Certified bond orders and spin densities of a C₉H₉ radical with one square in the Hubbard model

The molecule is C₉H₉, with the SMILES [CH2]C(=C)C=C1C=CC1=C. Its nine carbons, numbered in that order, have one π orbital each, and the nine bonds are 1–2–3, 4–5–6–7–8–9, 2–4 and 5–8. The Hamiltonian is H = −t Σ hᵢⱼ + U Σ nᵢ↑nᵢ↓, where hᵢⱼ = Σσ (c†ᵢσ cⱼσ + h.c.) hops along a bond. Here t = 1 and U = 2, so energies are in units of t.

Consider the lowest state of this finite lattice model with nine π electrons and total spin S = Sᶻ = 1/2, or the equal mixture if there are several. We bound its expectation values of 12 local operators X, such as h₈₉, Sᶻ₁, n₁↑n₁↓ and S₈·S₉. A bond's order is ⟨hᵢⱼ⟩/2.

Bounds are rounded outwards (lower ones down, upper ones up). Ratios and percentages come from the printed numbers.

The Hückel levels are ±2.301, ±1.714, ±0.722, ±0.497 and 0, so nine free electrons leave an open shell, with one in the orbital at 0. Atom by atom, the frontier orbital is (0.71, 0, −0.71, 0, 0, 0, 0, 0, 0) at 0. A Lanczos vector of spin 1/2 over 15,876 determinants shows that the lowest doublet has ⟨H⟩ ≤ −6.9864, against −6.4079 for the best determinant found, a correlation energy of 0.5785. So that doublet's ⟨X⟩ lies between the least and greatest values over all moments that obey its ceiling on ⟨H⟩, make ⟨A†B⟩ a positive semidefinite matrix, and have ⟨A†Z⟩ = 0 for Z = Σnᵢ − 9 and the total Sᶻ − 1/2 and S⁺. They are also invariant under particle–hole conjugation and the symmetry (1↔3). A and B run over 1, cᵢσ, nᵢ, nᵢ↑nᵢ↓, cᵢ↑cᵢ↓ and the spins Sᵢ and the families below, together with adjoints, spin-rotated images and i ↔ j.

level | added | moments | ⟨H⟩ ≥ | room under the ceiling | room/correlation energy | seconds for all X
1 | nᵢ↓cᵢ↑ on the 9 atoms | 333 | −7.3742 | 0.3878 | 67% | 2.6
2 | Sᶻᵢcⱼ↑ + S⁻ᵢcⱼ↓ on the 9 bonds | 655 | −7.1309 | 0.1445 | 25% | 9.4
3 | Sᶻᵢcₖ↑ + S⁻ᵢcₖ↓ on the 10 pairs i, k two bonds apart; c†ⱼ↓cᵢ↑cᵢ↓ on the 9 bonds | 1848 | −7.0446 | 0.0582 | 10% | 93
4 | stationarity conditions, ⟨[H, A†B]⟩ = 0, true of any eigenstate, for A and B of the form cᵢ↑ or nᵢ↓cᵢ↑ | 1917 | −7.0391 | 0.0527 | 9.1% | 110

Each end of each interval on ⟨X⟩ has its own verified certificate.

X | free electrons | level 1 | level 2 | level 3 | level 4 | symmetry-averaged trial state
h₁₂ | 1.286 | [0.68, 1.41] | [0.89, 1.35] | [1.003, 1.294] | [1.069, 1.233] | 1.188
h₂₄ | 0.823 | [0.08, 1.56] | [0.38, 1.31] | [0.529, 1.128] | [0.660, 0.967] | 0.792
h₄₅ | 1.590 | [0.41, 1.84] | [0.92, 1.73] | [1.156, 1.650] | [1.236, 1.562] | 1.460
h₅₈ | 0.617 | [−0.17, 1.39] | [0.14, 1.09] | [0.317, 0.911] | [0.464, 0.758] | 0.603
h₈₉ | 1.740 | [0.58, 1.93] | [1.08, 1.84] | [1.288, 1.766] | [1.395, 1.657] | 1.580
h₈₉ − h₅₈ | 1.123 | [−0.47, 1.85] | [0.18, 1.55] | [0.496, 1.350] | [0.694, 1.149] | 0.977
Sᶻ₁ | 0.250 | [−0.20, 0.35] | [0.04, 0.34] | [0.163, 0.328] | [0.182, 0.318] | 0.290
Sᶻ₂ | 0.000 | [−0.23, 0.27] | [−0.21, 0.16] | [−0.174, 0.069] | [−0.115, 0.011] | −0.064
n₁↑n₁↓ | 0.188 | [0.017, 0.201] | [0.048, 0.162] | [0.067, 0.142] | [0.080, 0.122] | 0.105
n₂↑n₂↓ | 0.250 | [0.07, 0.35] | [0.115, 0.260] | [0.139, 0.231] | [0.152, 0.202] | 0.186
S₅·S₈ | −0.036 | [−0.65, 0.65] | [−0.28, 0.08] | [−0.173, 0.032] | [−0.161, 0.023] | −0.054
S₈·S₉ | −0.284 | [−0.70, 0.70] | [−0.56, −0.22] | [−0.507, −0.303] | [−0.452, −0.356] | −0.416

Level 2 proves that bond 8–9 has a higher order than 5–8 and that the interaction lowers ⟨n₁↑n₁↓⟩. Level 3 proves that the interaction lowers ⟨S₈·S₉⟩. No level proves that the spin density on atom 2 is negative, as in the trial state. Subtracting level 4's intervals of h₈₉ and h₅₈ would give [0.637, 1.193], 1.22 times as wide as bounding the difference itself. Stationarity narrows the intervals by 10% for S₅·S₈ up to 53% for S₈·S₉.

A worse trial state raises the ceiling. At level 3 the interval for h₅₈ then grows like this:

ceiling raised by | room | interval | width/√room
0 | 0.0582 | [0.317, 0.911] | 2.5
0.06 | 0.1182 | [0.189, 1.033] | 2.5
0.2 | 0.2582 | [−0.017, 1.224] | 2.4
0.9 | 0.9582 | [−0.614, 1.706] | 2.4

From the first row to the third, the width goes as the room to the power 0.49, near the ½ expected if the least energy at fixed ⟨X⟩ is quadratic in ⟨X⟩.